Bazley against Temple for masses 3, 1 and 200 and charges −1, −1 and 4

In the 3D continuum (ħ = 1), three particles with masses 3, 1 and 200 and charges −1, −1 and 4 have
H = p₁²/6 + p₂²/2 + p₃²/400 + 1/r₁₂ − 4/r₁₃ − 4/r₂₃.
E is the bottom of the spectrum at zero total momentum.

Final and intermediate bounds are rounded outwards (lower ones down, upper ones up), with the masses around a fixed centre rounded up. Gaps come from the printed bounds.

1. Bazley's projection. Since p₃² = (p₁ + p₂)² = 2p₁²/3 − 2p₂² + 3((1/3)p₁ + p₂)², the kinetic energy is at least that of masses 2.98 and 1.02 around a fixed centre. Without 1/r₁₂ the ground state is exp(−11.92r₁₃ − 4.08r₂₃), at −23.84 − 8.16 = −32, and the next level is 6.12 higher. That alone gives E ≥ −32. The bare ground state has ⟨r₁₂⟩ = 3/23.84 + 3/8.16 − (3·11.92² + 7·11.92·4.08 + 3·4.08²)/(2·16³) ≤ 0.3938, so by Cauchy–Schwarz 1/r₁₂ is at least 1/0.3938 times its projector. That lifts this one state and leaves the next level where it is.
E ≥ −32 + min(1/0.3938, 6.12) ≥ −29.461. It also shows that H's second level is at least −25.88.

2. Unscreened exponents. For ψ = exp(−11.8r₁₃ − 3.98r₂₃),
Hψ/ψ = −94543703/3000000 − 23/(3000r₁₃) − 0.0001/r₂₃ + 1/r₁₂ − 0.23482·cos θ, with θ the angle at 3.
1/r₁₃ has mean and standard deviation 11.8, and 1/r₂₃ has 3.98; cos θ has mean 0 and variance 1/3. These are independent. Particle 2's cloud has the potential 1/r − (3.98 + 1/r)e^(−7.96r), and ⟨1/r₁₂²⟩ = ∫k dk/((1 + k²/556.96)(1 + k²/63.3616))².
⟨1/r₁₂⟩ = 11.8·3.98·(11.8² + 3·11.8·3.98 + 3.98²)/15.78³ ≈ 3.537491
⟨1/r₁₂²⟩ = 2·46.964²·155.0804/123.3996² − 8·46.964⁴·ln(11.8/3.98)/123.3996³ ≈ 22.41566, so Var(1/r₁₂) ≈ 9.9018
⟨1/(r₁₂r₁₃)⟩ = 11.8²·3.98·19.76/15.78² ≈ 43.97644, so their covariance is about 2.2340
⟨1/(r₁₂r₂₃)⟩ = 3.98²·11.8·27.58/15.78² ≈ 20.70277, so their covariance is about 6.6236
⟨cos θ/r₁₂⟩ = 46.964²/15.78³ ≈ 0.56132
H's mean is −94543703/3000000 − (23/3000)·11.8 − 0.0001·3.98 + 3.537491, between −28.068 and −28.067, so E ≤ −28.067. Its variance, about ((23/3000)·11.8)² + (0.0001·3.98)² + 0.23482²/3 + 9.9018 − (23/1500)·2.2340 − 0.0002·6.6236 − 0.46964·0.56132, is at most 9.630.
Temple's inequality, mean − variance/(second level − mean), gives E ≥ −28.068 − 9.630/(28.067 − 25.88) ≥ −32.472.

3. Screened exponents. For ψ = exp(−11.7r₁₃ − 3.2r₂₃),
Hψ/ψ = −28.302825 − 0.0415/r₁₃ − 0.784/r₂₃ + 1/r₁₂ − 0.1872·cos θ.
1/r₁₃ has mean and standard deviation 11.7, and 1/r₂₃ has 3.2.
⟨1/r₁₂⟩ = 11.7·3.2·(11.7² + 3·11.7·3.2 + 3.2²)/14.9³ ≈ 2.936505
⟨1/r₁₂²⟩ = 2·37.44²·147.13/126.65² − 8·37.44⁴·ln(11.7/3.2)/126.65³ ≈ 15.68377, so Var(1/r₁₂) ≈ 7.0607
⟨1/(r₁₂r₁₃)⟩ = 11.7²·3.2·18.1/14.9² ≈ 35.71312, so their covariance is about 1.3560
⟨1/(r₁₂r₂₃)⟩ = 3.2²·11.7·26.6/14.9² ≈ 14.35473, so their covariance is about 4.9579
⟨cos θ/r₁₂⟩ = 37.44²/14.9³ ≈ 0.42375
H's mean is −28.302825 − 0.0415·11.7 − 0.784·3.2 + 2.936505, between −28.361 and −28.360, so E ≤ −28.360. Its variance, about (0.0415·11.7)² + (0.784·3.2)² + 0.1872²/3 + 7.0607 − 0.083·1.3560 − 1.568·4.9579 − 0.3744·0.42375, is at most 5.558.
Temple's inequality gives E ≥ −28.361 − 5.558/(28.360 − 25.88) ≥ −30.603.

4. Retuned exponents, aimed at Temple's bound. For ψ = exp(−11.8r₁₃ − 3.4r₂₃),
Hψ/ψ = −88091/3000 − 23/(3000r₁₃) − 0.583/r₂₃ + 1/r₁₂ − 0.2006·cos θ.
1/r₁₃ has mean and standard deviation 11.8, and 1/r₂₃ has 3.4.
⟨1/r₁₂⟩ = 11.8·3.4·(11.8² + 3·11.8·3.4 + 3.4²)/15.2³ ≈ 3.097817
⟨1/r₁₂²⟩ = 2·40.12²·150.8/127.68² − 8·40.12⁴·ln(11.8/3.4)/127.68³ ≈ 17.38804, so Var(1/r₁₂) ≈ 7.7916
⟨1/(r₁₂r₁₃)⟩ = 11.8²·3.4·18.6/15.2² ≈ 38.11261, so their covariance is about 1.5584
⟨1/(r₁₂r₂₃)⟩ = 3.4²·11.8·27/15.2² ≈ 15.94103, so their covariance is about 5.4085
⟨cos θ/r₁₂⟩ = 40.12²/15.2³ ≈ 0.45834
H's mean is −88091/3000 − (23/3000)·11.8 − 0.583·3.4 + 3.097817, between −28.339 and −28.338, so E ≤ −28.338. Its variance, about ((23/3000)·11.8)² + (0.583·3.4)² + 0.2006²/3 + 7.7916 − (23/1500)·1.5584 − 1.166·5.4085 − 0.4012·0.45834, is at most 5.229.
Temple's inequality gives E ≥ −28.339 − 5.229/(28.338 − 25.88) ≥ −30.467.

Result: −29.461 ≤ E ≤ −28.360. Relative to the trial state's total binding, 28.360, the gaps are 12.8% (no repulsion), 3.9% (Bazley), 14.5% (Temple, unscreened exponents), 7.9% (Temple, screened exponents) and 7.4% (Temple, retuned exponents). A large basis gives −28.390 (uncertified), 1.071 above the lower bound and 0.03 below the upper. By Eckart's inequality, the ground state's weight in exp(−11.7r₁₃ − 3.2r₂₃) is at least (28.360 − 25.88)/(29.461 − 25.88) ≥ 0.69.

Second case. Three particles with masses 3, 1 and 200 and charges −1/2, −1 and 4 have
H = p₁²/6 + p₂²/2 + p₃²/400 + 1/(2r₁₂) − 2/r₁₃ − 4/r₂₃.

1. Bazley's projection. Since p₃² = (p₁ + p₂)² = p₁²/2 − p₂² + 2((1/2)p₁ + p₂)², the kinetic energy is at least that of masses 2.98 and 1.01 around a fixed centre. Without 1/(2r₁₂) the ground state is exp(−5.96r₁₃ − 4.04r₂₃), at −5.96 − 8.08 = −14.04, and the next level is 4.47 higher. That alone gives E ≥ −14.04. The bare ground state has ⟨r₁₂⟩ = 3/11.92 + 3/8.08 − (3·5.96² + 7·5.96·4.04 + 3·4.04²)/(2·10³) ≤ 0.4610, so by Cauchy–Schwarz 1/(2r₁₂) is at least (1/2)/0.4610 times its projector.
E ≥ −14.04 + min((1/2)/0.4610, 4.47) ≥ −12.956. It also shows that H's second level is at least −9.57.

2. Unscreened exponents. For ψ = exp(−5.91r₁₃ − 3.98r₂₃),
Hψ/ψ = −13.86847125 − 0.00045/r₁₃ − 0.0001/r₂₃ + 1/(2r₁₂) − 0.117609·cos θ, with θ the angle at 3.
1/r₁₃ has mean and standard deviation 5.91, and 1/r₂₃ has 3.98; cos θ has mean 0 and variance 1/3. These are independent. Particle 2's cloud has the potential 1/r − (3.98 + 1/r)e^(−7.96r), and ⟨1/r₁₂²⟩ = ∫k dk/((1 + k²/139.7124)(1 + k²/63.3616))².
⟨1/r₁₂⟩ = 5.91·3.98·(5.91² + 3·5.91·3.98 + 3.98²)/9.89³ ≈ 2.95028
⟨1/r₁₂²⟩ = 2·23.5218²·50.7685/19.0877² − 8·23.5218⁴·ln(5.91/3.98)/19.0877³ ≈ 14.9685, so Var(1/r₁₂) ≈ 6.2643
⟨1/(r₁₂r₁₃)⟩ = 5.91²·3.98·13.87/9.89² ≈ 19.7125, so their covariance is about 2.2763
⟨1/(r₁₂r₂₃)⟩ = 3.98²·5.91·15.8/9.89² ≈ 15.1223, so their covariance is about 3.3802
⟨cos θ/r₁₂⟩ = 23.5218²/9.89³ ≈ 0.57194
H's mean is −13.86847125 − 0.00045·5.91 − 0.0001·3.98 + (1/2)·2.95028, between −12.397 and −12.396, so E ≤ −12.396. Its variance, about (0.00045·5.91)² + (0.0001·3.98)² + 0.117609²/3 + (1/4)·6.2643 − 0.00045·2.2763 − 0.0001·3.3802 − 0.117609·0.57194, is at most 1.503.
Temple's inequality, mean − variance/(second level − mean), gives E ≥ −12.397 − 1.503/(12.396 − 9.57) ≥ −12.929.

3. Screened exponents. For ψ = exp(−5.6r₁₃ − 3.7r₂₃),
Hψ/ψ = −292423/24000 − 79/(750r₁₃) − 0.2815/r₂₃ + 1/(2r₁₂) − 0.1036·cos θ.
1/r₁₃ has mean and standard deviation 5.6, and 1/r₂₃ has 3.7.
⟨1/r₁₂⟩ = 5.6·3.7·(5.6² + 3·5.6·3.7 + 3.7²)/9.3³ ≈ 2.7616981
⟨1/r₁₂²⟩ = 2·20.72²·45.05/17.67² − 8·20.72⁴·ln(5.6/3.7)/17.67³ ≈ 13.125614, so Var(1/r₁₂) ≈ 5.4986
⟨1/(r₁₂r₁₃)⟩ = 5.6²·3.7·13/9.3² ≈ 17.440351, so their covariance is about 1.9748
⟨1/(r₁₂r₂₃)⟩ = 3.7²·5.6·14.9/9.3² ≈ 13.207233, so their covariance is about 2.9890
⟨cos θ/r₁₂⟩ = 20.72²/9.3³ ≈ 0.53374
H's mean is −292423/24000 − (79/750)·5.6 − 0.2815·3.7 + (1/2)·2.7616981, between −12.435 and −12.434, so E ≤ −12.434. Its variance, about ((79/750)·5.6)² + (0.2815·3.7)² + 0.1036²/3 + (1/4)·5.4986 − (79/750)·1.9748 − 0.2815·2.9890 − 0.1036·0.53374, is at most 1.707.
Temple's inequality gives E ≥ −12.435 − 1.707/(12.434 − 9.57) ≥ −13.032.

4. Retuned exponents, aimed at Temple's bound. For ψ = exp(−5.8r₁₃ − 3.87r₂₃),
Hψ/ψ = −158599907/12000000 − 113/(3000r₁₃) − 0.11065/r₂₃ + 1/(2r₁₂) − 0.11223·cos θ.
1/r₁₃ has mean and standard deviation 5.8, and 1/r₂₃ has 3.87.
⟨1/r₁₂⟩ = 5.8·3.87·(5.8² + 3·5.8·3.87 + 3.87²)/9.67³ ≈ 2.87838
⟨1/r₁₂²⟩ = 2·22.446²·48.6169/18.6631² − 8·22.446⁴·ln(5.8/3.87)/18.6631³ ≈ 14.2528, so Var(1/r₁₂) ≈ 5.9677
⟨1/(r₁₂r₁₃)⟩ = 5.8²·3.87·13.54/9.67² ≈ 18.8509, so their covariance is about 2.1563
⟨1/(r₁₂r₂₃)⟩ = 3.87²·5.8·15.47/9.67² ≈ 14.3710, so their covariance is about 3.2317
⟨cos θ/r₁₂⟩ = 22.446²/9.67³ ≈ 0.55718
H's mean is −158599907/12000000 − (113/3000)·5.8 − 0.11065·3.87 + (1/2)·2.87838, between −12.425 and −12.424, so E ≤ −12.424. Its variance, about ((113/3000)·5.8)² + (0.11065·3.87)² + 0.11223²/3 + (1/4)·5.9677 − (113/3000)·2.1563 − 0.11065·3.2317 − 0.11223·0.55718, is at most 1.226.
Temple's inequality gives E ≥ −12.425 − 1.226/(12.424 − 9.57) ≥ −12.855.

Result: −12.855 ≤ E ≤ −12.434. Relative to the trial state's total binding, 12.434, the gaps are 12.9% (no repulsion), 4.2% (Bazley), 4.0% (Temple, unscreened exponents), 4.8% (Temple, screened exponents) and 3.4% (Temple, retuned exponents). A large basis gives −12.455 (uncertified). By Eckart's inequality, the ground state's weight in exp(−5.6r₁₃ − 3.7r₂₃) is at least (12.434 − 9.57)/(12.855 − 9.57) ≥ 0.87.